Ground-state bootstrap of an anharmonic well in a magnetic field

A spinless particle of unit mass and charge moves in ℝ², with ħ = 1, in a uniform field B = 2 across the plane. H = ½(p − A)² + V, with A = ½B(−y, x) and
  V = x² + x⁴ + y² + 0.25y⁴ + y³.
Bound the ground energy E₀ on both sides.

Bounds, including those on V and trial energies, are rounded outwards (lower ones down, upper ones up). Widths, growth factors and percentages come from the printed numbers, and keep two significant digits.

Expanded,
  H = 0.5p_x² + 0.5p_y² − xp_y + yp_x + x⁴ + 0.25y⁴ + y³ + 1.5x² + 1.5y².
Means are averaged over the symmetry x → −x with complex conjugation. The equations of motion are
  i[H, x] = p_x + y
  i[H, y] = p_y − x
  i[H, p_x] = p_y − 4x³ − 3x
  i[H, p_y] = −p_x − y³ − 3y² − 3y
and stationarity gives
  O = x: ⟨p_x⟩ + ⟨y⟩ = 0
  O = p_y: −⟨p_x⟩ − ⟨y³⟩ − 3⟨y²⟩ − 3⟨y⟩ = 0
  O = xy: ⟨xp_y⟩ + ⟨yp_x⟩ − ⟨x²⟩ + ⟨y²⟩ = 0
  O = xp_x: ⟨p_x²⟩ + ⟨xp_y⟩ + ⟨yp_x⟩ − 4⟨x⁴⟩ − 3⟨x²⟩ = 0
  O = yp_y: ⟨p_y²⟩ − ⟨xp_y⟩ − ⟨yp_x⟩ − ⟨y⁴⟩ − 3⟨y³⟩ − 3⟨y²⟩ = 0
No operator lowers the ground energy, so ⟨O†[H, O]⟩ ≥ 0:
  O = x − iy: −⟨xp_y⟩ + ⟨yp_x⟩ + ⟨x²⟩ + ⟨y²⟩ + 1 ≥ 0
  O = p_x + ip_y: −⟨p_x²⟩ − ⟨p_y²⟩ + 4⟨x³p_y⟩ − ⟨y³p_x⟩ − 3⟨y²p_x⟩ + 3⟨xp_y⟩ − 3⟨yp_x⟩ + 6⟨x²⟩ + 1.5⟨y²⟩ + 3⟨y⟩ + 3 ≥ 0
  O = p_x − ip_y: ⟨p_x²⟩ + ⟨p_y²⟩ − 4⟨x³p_y⟩ + ⟨y³p_x⟩ + 3⟨y²p_x⟩ − 3⟨xp_y⟩ + 3⟨yp_x⟩ + 6⟨x²⟩ + 1.5⟨y²⟩ + 3⟨y⟩ + 3 ≥ 0
  O = p_x − ix: −⟨p_x²⟩ + ⟨xp_y⟩ − ⟨yp_x⟩ − 4⟨x⁴⟩ + 3⟨x²⟩ + 2 ≥ 0
  O = p_y − iy: −⟨p_y²⟩ + ⟨xp_y⟩ − ⟨yp_x⟩ − ⟨y⁴⟩ − 3⟨y³⟩ − 1.5⟨y²⟩ + 3⟨y⟩ + 2 ≥ 0

The lowest Landau level and V ≥ −0.001, which a sum of squares proves, give E₀ ≥ 0.999. With mixed moments, H equals 1.3 + v†Gv, where the positive pivots of G's Gaussian elimination show that it is a sum of squares:
  v = (ip_y, p_x, y², x², y, ix, 1), G = [0.5, 0.352, 0, 0, 0.466, −0.5, 0.114; 0.352, 0.5, 0, 0, 0.5, −0.948, 0; 0, 0, 0.25, 0, 0.5, 0, −0.0268; 0, 0, 0, 1, 0, 0, −0.211; 0.466, 0.5, 0.5, 0, 1.5536, −0.872, 0; −0.5, −0.948, 0, 0, −0.872, 1.922, 0.076; 0.114, 0, −0.0268, −0.211, 0, 0.076, 0.114], pivots ≈ 0.50, 0.25, 0.25, 1.0, 0.0021, 0.013, 0.013
So E₀ ≥ 1.3.

By themselves, squares O†O with O above weight 2 add nothing, since their leading terms can't cancel. They count in the rows that impose both ⟨O†O⟩ ≥ 0 and ⟨O†[H, O]⟩ ≥ 0. The weights are 1 for x and y and 2 for each momentum. The table has the least and greatest ⟨H⟩ that the constraints allow, for all O up to a weight, from exactly checked semidefinite duals. The width between them is relative to E₀ − min V ≈ 1.64.

constraints | free moments | lower | upper | width | seconds
squares only | 16 | 1.31 | none | — | 0.01
both, weight 2 | 13 | 1.31 | 1.94 | 0.38 | 0.03
both, weight 3 | 27 | 1.6321 | 1.713 | 0.049 | 0.06
both, weight 4 | 43 | 1.639459 | 1.6432 | 0.0023 | 0.3
both, weight 5 | 70 | 1.63953674 | 1.6395448 | 4.9×10⁻⁶ | 2
both, weight 6 | 99 | 1.63953726 | 1.63953730 | 2.4×10⁻⁸ | 9

A trial state with 46 oscillator states a mode gives E₀ ≤ 1.63953728. With constraints left out at weight 4, each bound's distance from the opposite end of the best interval, [1.63953726, 1.63953728], grows by the factor in brackets:

restriction | lower | upper
momenta appear in no product | 1.617 (×290) | 1.94 (×82)
no product of two momenta | 1.63878 (×9.7) | 1.6455 (×1.6)
no O above weight 2 mixes variables | 1.6370 (×32) | 1.663 (×6.4)
⟨O†[H, O]⟩ ≥ 0 only to weight 3, stationarity kept | 1.6321 (×95) | 1.713 (×20)
⟨O†O⟩ only to weight 3 | 1.6347 (×62) | 1.682 (×12)

With ⟨H⟩ at most the trial state's energy, the constraints bound other means, beside uncertified values.

mean of | certified at weight 4 | an optimum with squares only
L = xp_y − yp_x | [1.216, 1.227] | 1.61
x² + y² | [1.802, 1.813] | 2.31
y | [−1.0026, −0.9974] | −1.00
x² − y² | [−1.420, −1.409] | −1.89
(x² + y²)² | [6.313, 6.362] | 9.76

The trial states (x + iy)ᵐ exp(−(x² + y²)/4v) have energies
  m = 0: 0.25/v + 3v + 3.75v² ≤ 1.976 at v = 0.23
  m = 1: 0.5/v − 1 + 6v + 11.25v² ≤ 3.138 at v = 0.21
At B = 0, weight 4 and a trial state put the ground energy in [1.323439, 1.323494], so the diamagnetic shift is in [0.3160432, 0.3160983]. Keeping the zero-field state adds B²⟨x² + y²⟩/8 ≈ 0.951, which is 200% above the shift's upper bound. In other fields, at weight 4:

B | E₀ | ⟨xp_y − yp_x⟩
1 | [1.4071, 1.4110] | [0.601, 0.616]
3 | [1.9780, 1.9825] | [1.815, 1.876]
4 | [2.3814, 2.3881] | [2.41, 2.59]